Certifying the spin gap of the cation of 1,3,5-trimethylenebenzene in the extended Hubbard model

The neutral parent is C₉H₉, with the SMILES [CH2]c1cc([CH2])cc([CH2])c1. Its nine carbons, numbered in that order, have one π orbital each, and the nine bonds are 1–2–3–4–5, 6–7–8, 2–9, 4–6 and 7–9. The Hamiltonian is H = −t Σ hᵢⱼ + U Σ nᵢ↑nᵢ↓ + V Σ (nᵢ − 1)(nⱼ − 1), where hᵢⱼ = Σσ (c†ᵢσ cⱼσ + h.c.) hops along a bond. Here t = 1, U = 6 and V = 1.5 on the bonds, so energies are in units of t.

For eight π electrons in this finite lattice model, E(S) is the lowest energy with total spin S. Which spin lies lowest, and by how much?

Bounds are rounded outwards (lower ones down, upper ones up). Gaps and ratios come from the rounded numbers.

The Hückel levels are ±2.236, ±1.414 (twice) and 0 (three times), so eight free electrons leave an open shell, with two in the three orbitals at 0. That level is spanned by |1⟩ − |3⟩ + |5⟩, |1⟩ − |3⟩ + |6⟩ − |8⟩ and 2|1⟩ − |3⟩ + |6⟩ − |9⟩. The table has the first four of the five possible spins.

S | multiplets | free electrons | E(S) ≤ (Lanczos vector)
0 | 5,292 | −10.13 | −5.7406
1 | 7,560 | −10.13 | −5.6952
2 | 2,700 | −8.71 | −5.1396
3 | 315 | −5.89 | −3.7360

The trial states suggest Δ = E(1) − E(0) ≈ 0.0454, but a positive lower bound on Δ needs a lower bound on E(1) above −5.7406. We minimize ⟨H⟩ over moments for which ⟨A†B⟩ is a positive semidefinite matrix, and verify the dual solution in interval arithmetic. The sector enters as ⟨A†Z⟩ = 0 for Z = Σnᵢ − 8 and the total Sᶻ − S and S⁺, which annihilate a multiplet's top state. Moments are averaged over the six permutations of the atoms that preserve H. Rung 0 draws A and B from 1, cᵢσ, nᵢ, nᵢ↑nᵢ↓, cᵢ↑cᵢ↓ and the spins Sᵢ, and each later rung adds a family, all together with adjoints, spin-rotated images and i ↔ j.

rung | added | moments | seconds | E(0) ≥ | E(1) ≥ | Δ ≥ | Δ ≤
0 | – | 66 and 117 | 0.1 | −11.0212 | −11.0014 | −5.2608 | 5.3260
1 | nᵢ↓cᵢ↑ on the 9 atoms | 90 and 165 | 0.2 | −8.6060 | −8.3345 | −2.5939 | 2.9108
2 | c†c and cc on all 36 pairs (the D, Q and G conditions) | 417 and 1011 | 17 | −6.7146 | −6.5414 | −0.8008 | 1.0194
3 | Sᶻᵢcⱼ↑ + S⁻ᵢcⱼ↓ on the 9 bonds | 464 and 1105 | 19 | −6.6303 | −6.4991 | −0.7585 | 0.9351
4 | nᵢcⱼ↑ on the 9 bonds | 547 and 1275 | 19 | −6.5145 | −6.3775 | −0.6369 | 0.8193
5 | c†ⱼ↓cᵢ↑cᵢ↓ on the 9 bonds | 662 and 1505 | 26 | −6.3835 | −6.2529 | −0.5123 | 0.6883
6 | Sᶻᵢcₖ↑ + S⁻ᵢcₖ↓ on the 12 pairs i, k two bonds apart | 863 and 1937 | 37 | −6.2754 | −6.1838 | −0.4432 | 0.5802

No rung proves Δ > 0: the last leaves 0.4886 between the bounds on E(1), which is 11 times the expected gap. The differences of each rung's two lower bounds, 0.2715, 0.1732, 0.1312, 0.1370, 0.1306 and 0.0916 from rung 1 on, are only estimates. At rung 6, a rotation-invariant mixture with only ⟨S²⟩ ≥ 2 has 863 moments and gives E(1) ≥ −6.2710, a loss of 0.0872. Keeping Sᶻ = 1 but dropping the condition on S⁺ gives −6.1844, a loss of 0.0006.

Some uncertified moments at rung 6, beside the symmetry-averaged trial states', are:

moment | S = 0, optimum | S = 0, trial | S = 1, optimum | S = 1, trial
⟨Sᶻ₁⟩ | 0.000 | 0.000 | 0.256 | 0.275
⟨Sᶻ₂⟩ | 0.000 | 0.000 | −0.023 | −0.059
⟨Sᶻ₃⟩ | 0.000 | 0.000 | 0.101 | 0.117
⟨h₁₂⟩ | 0.907 | 0.873 | 0.879 | 0.894
⟨h₂₃⟩ | 0.895 | 0.905 | 0.897 | 0.890
electrons per orbital at −2.236 | 1.817 | 1.823 | 1.819 | 1.816
electrons per orbital at −1.414 | 1.673 | 1.680 | 1.651 | 1.679
electrons per orbital at 0.000 | 0.803 | 0.783 | 0.813 | 0.781
electrons per orbital at 1.414 | 0.155 | 0.167 | 0.160 | 0.176

For other values of V the first rungs give these lower bounds on Δ.

V | E(0) ≤ | E(1) ≤ | difference | rung 1 | rung 2 | rung 3 | rung 4 | rung 5 | rung 6
0 | −4.964 | −4.922 | 0.042 | −1.278 | −0.608 | −0.487 | −0.458 | −0.379 | −0.303
0.75 | −5.295 | −5.252 | 0.043 | −1.895 | −0.686 | −0.621 | −0.521 | −0.417 | −0.347
3 | −7.632 | −7.572 | 0.060 | −4.372 | −0.797 | −0.797 | −0.736 | −0.657 | −0.615
6 | −25.223 | −25.220 | 0.003 | −2.355 | −0.242 | −0.242 | −0.110 | −0.103 | −0.084